Sturmian bounds for H₆⁵⁺ as a piece of the simple cubic lattice

Nuclei 1–6, each of charge 1, are fixed at (0,1,0), (1,0,0), (1,1,0), (1,1,1), (1,2,1) and (2,1,1), in units of 2. An electron in ℝ³, at distances r₁, …, r₆ from them, has H = −½Δ − 1/r₁ − … − 1/r₆ in atomic units. We enclose its ground energy E.

Bounds are rounded outwards (lower ones down, upper ones up), and the ratios Mv/v up for E's lower bound and down for its upper one. Gaps and percentages of −E come from the printed bounds.

The point group C₂h makes the sites within {1,2,5,6} and {3,4} equivalent. The table gives the distances Rᵢⱼ, the potential of the other charges Zⱼ, and ⟨H⟩ (rounded up) in each nucleus's own 1s orbital. Distances, overlaps and matrices are shown rounded, but used unrounded.
site | to 1 | to 2 | to 3 | to 4 | to 5 | to 6 | Σ Zⱼ/Rᵢⱼ | 1s energy
1 | 0 | 2.83 | 2 | 2.83 | 3.46 | 4.47 | 1.72 | −2.18
3 | 2 | 2 | 0 | 2 | 2.83 | 2.83 | 2.21 | −2.61
Site 3 gives E ≤ −2.61, and merging all 6 units of charge gives E ≥ −18.

In the inner product of −½Δ + k²/2, k/rᵢ = Σₙ Pᵢₙ/n, where Pᵢₙ projects on the n² Sturmians of shell n about site i (hydrogen orbitals, all with exponent k). So H ≥ −k²/2 exactly when K = Σ ZᵢPᵢₙ/n is at most k (Birman–Schwinger). Past shell N, replacing 1/n by 1/(N+1) raises K and gives a lower bound on E, while replacing it by 0 gives an upper bound. As Σₙ Pᵢₙ = 1, either leaves a finite matrix.

For N = 1, K ≤ 3 + ½Σ ZᵢPᵢ₁, and that sum's nonzero eigenvalues are those of Mᵢⱼ = S(Rᵢⱼ)Zⱼ, with the overlap S(R) = (1+kR)e^(−kR). For a positive v, the top one lies between the least and greatest (Mv)ᵢ/vᵢ (Collatz–Wielandt). At k = 3.55, S(2) = 0.0067 and the rest are under 0.0005. With v = 1 the greatest ratio is 1.022. So K ≤ 3 + 1.022/2 ≤ 3.55, and E ≥ −6.30125.
For the upper bound, K ≥ Σ ZᵢPᵢ₁. At k = 1.5, S(2) = 0.199, S(2.83) = 0.075, S(3.46) = 0.034 and S(4.47) = 0.0094. Here are M, with its columns summed over equivalent sites, and a v:
M | 1,2,5,6 | 3,4 | v | Mv/v
1 | 1.119 | 0.274 | 2 | 1.530
3 | 0.549 | 1.199 | 3 | 1.565
So K reaches 1.530 ≥ 1.5, and E ≤ −1.125.

More shells, with k tuned, give these bounds in interval arithmetic. Only functions invariant under C₂h are needed, as the ground state is positive.
N | functions | tail 6/(N+1) | lower | upper | gap/(−E) | time
1 | 2 | 3 | −6.16 | −1.16 | 174% | 10 ms
2 | 9 | 2 | −3.72 | −1.75 | 68% | 10 ms
3 | 24 | 3/2 | −3.07 | −2.30 | 27% | 10 ms
4 | 50 | 6/5 | −2.94 | −2.67 | 9.4% | 10 ms
6 | 147 | 6/7 | −2.895 | −2.854 | 1.4% | 30 ms
8 | 324 | 2/3 | −2.886 | −2.869 | 0.59% | 80 ms
12 | 1014 | 6/13 | −2.8817 | −2.8765 | 0.18% | 1.1 s
15 | 1920 | 3/8 | −2.8808 | −2.8780 | 0.097% | 3.8 s
From N = 8 to 15 the gap falls like N^−2.9. The upper bound passes site 3's −2.61 by N = 4. An uncertified Ritz calculation in 294 Gaussians gives −2.8797.

A cut only misprices the weight beyond it. Here, uncertified, are the N = 15 trial state's weights ⟨Pᵢₙ⟩ in percent, the Gaussians' ⟨1/rᵢ⟩ = −∂E/∂Zᵢ, and the same derivative of the N = 2 lower bound.
site | n=1 | 2 | 3 | 4 | 5 | 6 | n>6 | ⟨1/rᵢ⟩ | at N=2
1 | 3.8 | 11.9 | 27.7 | 32.4 | 15.9 | 4.0 | 4.3 | 0.459 | 0.960
3 | 29.9 | 32.8 | 23.5 | 9.9 | 2.0 | 0.6 | 1.3 | 0.837 | 1.38
So ⟨−½Δ⟩ ≈ −2.880 + 4×0.459 + 2×0.837 ≈ 0.63. Cutting only some sites from 8 shells to 2 drops the lower bound from −2.886 to −3.461 for {1,2,5,6} (20% of −E) and −2.946 for {3,4} (2.1%).

Changing the charge of {3,4}, at N = 8:
charge | E
0.25 | [−1.827, −1.810]
0.5 | [−2.137, −2.124]
0.75 | [−2.489, −2.476]
1 | [−2.886, −2.869]
1.25 | [−3.332, −3.302]
1.5 | [−3.829, −3.776]
E is concave in it, with slope −2⟨1/r₃⟩. So the chords from 1 to 0.75 and 1.25 prove 0.76 ≤ ⟨1/r₃⟩ ≤ 0.926.